Closed walks for free fermions on an infinite decorated chain of three sites per cell

Each site has one fermion mode, and the number of particles is free. H is the sum of h over all shifts of the site numbers by multiples of 3. Enclose the ground-state energy per cell, e₀, for
  (a) h = (c₁†c₂ + c₁†c₄ − 2c₁†c₅ − c₂†c₃ + c₂†c₆ − 2c₃†c₆ + h.c.)
  (b) h = (−c₁†c₂ − c₁†c₄ − c₁†c₅ − c₂†c₃ − c₂†c₆ − c₃†c₆ + h.c.) − c₁†c₁ + c₂†c₂ − c₃†c₃
  (c) h = (−c₁†c₂ − c₁†c₄ − 2c₁†c₅ − 3c₂†c₃ − 2c₂†c₆ − c₃†c₆ + h.c.) + c₁†c₁ − c₂†c₂ + c₃†c₃

Bounds, including intermediate ones, are rounded outwards (lower ones down, upper ones up). Percentages come from the rounded numbers as printed.

(a) Let T be the one-particle matrix, with traces per cell. Filling its negative levels gives e₀ = (tr T − S)/2, with S = tr |T|. S is bounded through the traces of powers of T, which are sums over closed walks. Here tr T = 0. Applied to each site's unit vector, T, T² and T³ give the nonzero amplitudes (with × marking repeats)
  site 1: {−2, 1 ×3}, {−2 ×5, −1, 1 ×4, 3, 7}, {−21, −8, −5, −4 ×2, −3 ×2, −2, 1 ×4, 2, 3, 7, 13 ×2, 15}
  site 2: {−2, −1, 1 ×2}, {−3 ×2, −2 ×4, 1 ×2, 2 ×2, 7}, {−21, −18, −7, −5, −4, −2, 1 ×3, 4, 7 ×2, 15, 18}
  site 3: {−2 ×2, −1, 1}, {−2 ×3, −1 ×3, 2 ×2, 3, 4 ×2, 10}, {−32 ×2, −18, −8 ×2, −7, −4, −3 ×2, 1, 2, 3, 4 ×3, 7, 8, 18}
Their squared norms add up to tr T² = 7 + 7 + 10 = 24, tr T⁴ = 83 + 93 + 164 = 340 and tr T⁶ = 1213 + 1525 + 3082 = 5820. By Hölder's inequality, √((tr T²)³/tr T⁴) ≤ S ≤ √(n tr T²) for n sites. That is √(24³/340) ≤ S ≤ √(3·24), or 6.3764 ≤ S ≤ 8.4853.

By the rows' sums of absolute values, every level has a size x between 0 and 6. Sum over the levels a polynomial that is nonnegative there, and whose only odd power is x:
  (2x − 5)²(6 − x)(x + 11) = −4x⁴ + 339x² − 1445x + 1650, so S ≤ (−4·340 + 339·24 + 1650·3)/1445 ≤ 8.1149
  (x² − 6x + 7)²(x² + 12x + 43) = x⁶ − 51x⁴ + 1191x² − 3024x + 2107, so S ≤ (5820 − 51·340 + 1191·24 + 2107·3)/3024 = 7795/1008 ≤ 7.7332
Finally, e₀ = −S/2.

Hence −3.8666 ≤ e₀ ≤ −3.1882, a gap of 21% of the upper bound's depth below the spectrum's mean (at 0). A grid of wavevectors gives −3.692 (uncertified).

(b) Here tr T = −1. Applied to each site's unit vector, T, T² and T³ give the nonzero amplitudes
  site 1 (and 3, in another order): {−1 ×5}, {1 ×8, 2, 3 ×2, 5}, {−13, −11 ×2, −10 ×2, −6, −5 ×4, −4 ×2, −2 ×2, −1 ×4}
  site 2: {−1 ×4, 1}, {1 ×8, 2 ×2, 5}, {−10 ×4, −4 ×4, −2 ×4, −1 ×4, 1}
So tr T² = 2·5 + 5 = 15, tr T⁴ = 2·55 + 41 = 151 and tr T⁶ = 2·791 + 485 = 2067. By Hölder's inequality, √(15³/151) ≤ S ≤ √(3·15), or 4.7276 ≤ S ≤ 6.7083.

Now x ≤ 5:
  (x − 2)²(5 − x)(x + 9) = −x⁴ + 57x² − 196x + 180, so S ≤ (−151 + 57·15 + 180·3)/196 = 311/49 ≤ 6.3470
  (x² − 5x + 5)²(x² + 10x + 30) = x⁶ − 35x⁴ + 575x² − 1250x + 750, so S ≤ (2067 − 35·151 + 575·15 + 750·3)/1250 = 6.1256
  x(x − 3)²(5 − x)(11x² + 121x + 384) = −11x⁶ + 518x⁴ − 9531x² + 17280x, so S ≥ (11·2067 − 518·151 + 9531·15)/17280 ≥ 5.0627
Finally, e₀ = (−1 − S)/2.

Hence −3.5628 ≤ e₀ ≤ −3.0313, a gap of 21% of the upper bound's depth below the spectrum's mean (at −1/2). A grid of wavevectors gives −3.392.

(c) Here tr T = 1. Applied to each site's unit vector, T, T² and T³ give the nonzero amplitudes
  site 1: {−2, −1 ×3, 1}, {1 ×4, 2 ×2, 3, 4, 8 ×2}, {−49, −35, −15, −14 ×2, −13, −12, −9, −8, −6 ×2, −2, −1 ×5, 4}
  site 2: {−3, −2 ×2, −1 ×2}, {1 ×2, 2 ×4, 3 ×2, 8 ×2, 19}, {−77, −63, −49, −35 ×2, −26 ×2, −23, −17, −15, −9, −8 ×2, −3, −2 ×2, −1}
  site 3: {−3, −2, −1 ×2, 1}, {1 ×2, 2 ×2, 3 ×3, 4 ×3, 8, 16}, {−77, −63, −26 ×2, −23, −17, −13, −12, −9 ×2, −8, −6 ×2, −4, −3, −2, −1 ×2}
So tr T² = 8 + 19 + 16 = 43, tr T⁴ = 165 + 525 + 405 = 1095 and tr T⁶ = 4798 + 17371 + 12710 = 34879. By Hölder's inequality, √(43³/1095) ≤ S ≤ √(3·43), or 8.5210 ≤ S ≤ 11.3579.

Now x ≤ 9:
  (2x − 7)²(9 − x)(x + 16) = −4x⁴ + 723x² − 4375x + 7056, so S ≤ (−4·1095 + 723·43 + 7056·3)/4375 ≤ 10.9434
  (x² − 8x + 13)²(x² + 16x + 77) = x⁶ − 89x⁴ + 3771x² − 13312x + 13013, so S ≤ (34879 − 89·1095 + 3771·43 + 13013·3)/13312 ≤ 10.4129
Finally, e₀ = (1 − S)/2.

Hence −4.7065 ≤ e₀ ≤ −3.7605, a gap of 22% of the upper bound's depth below the spectrum's mean (at 1/2). A grid of wavevectors gives −4.473.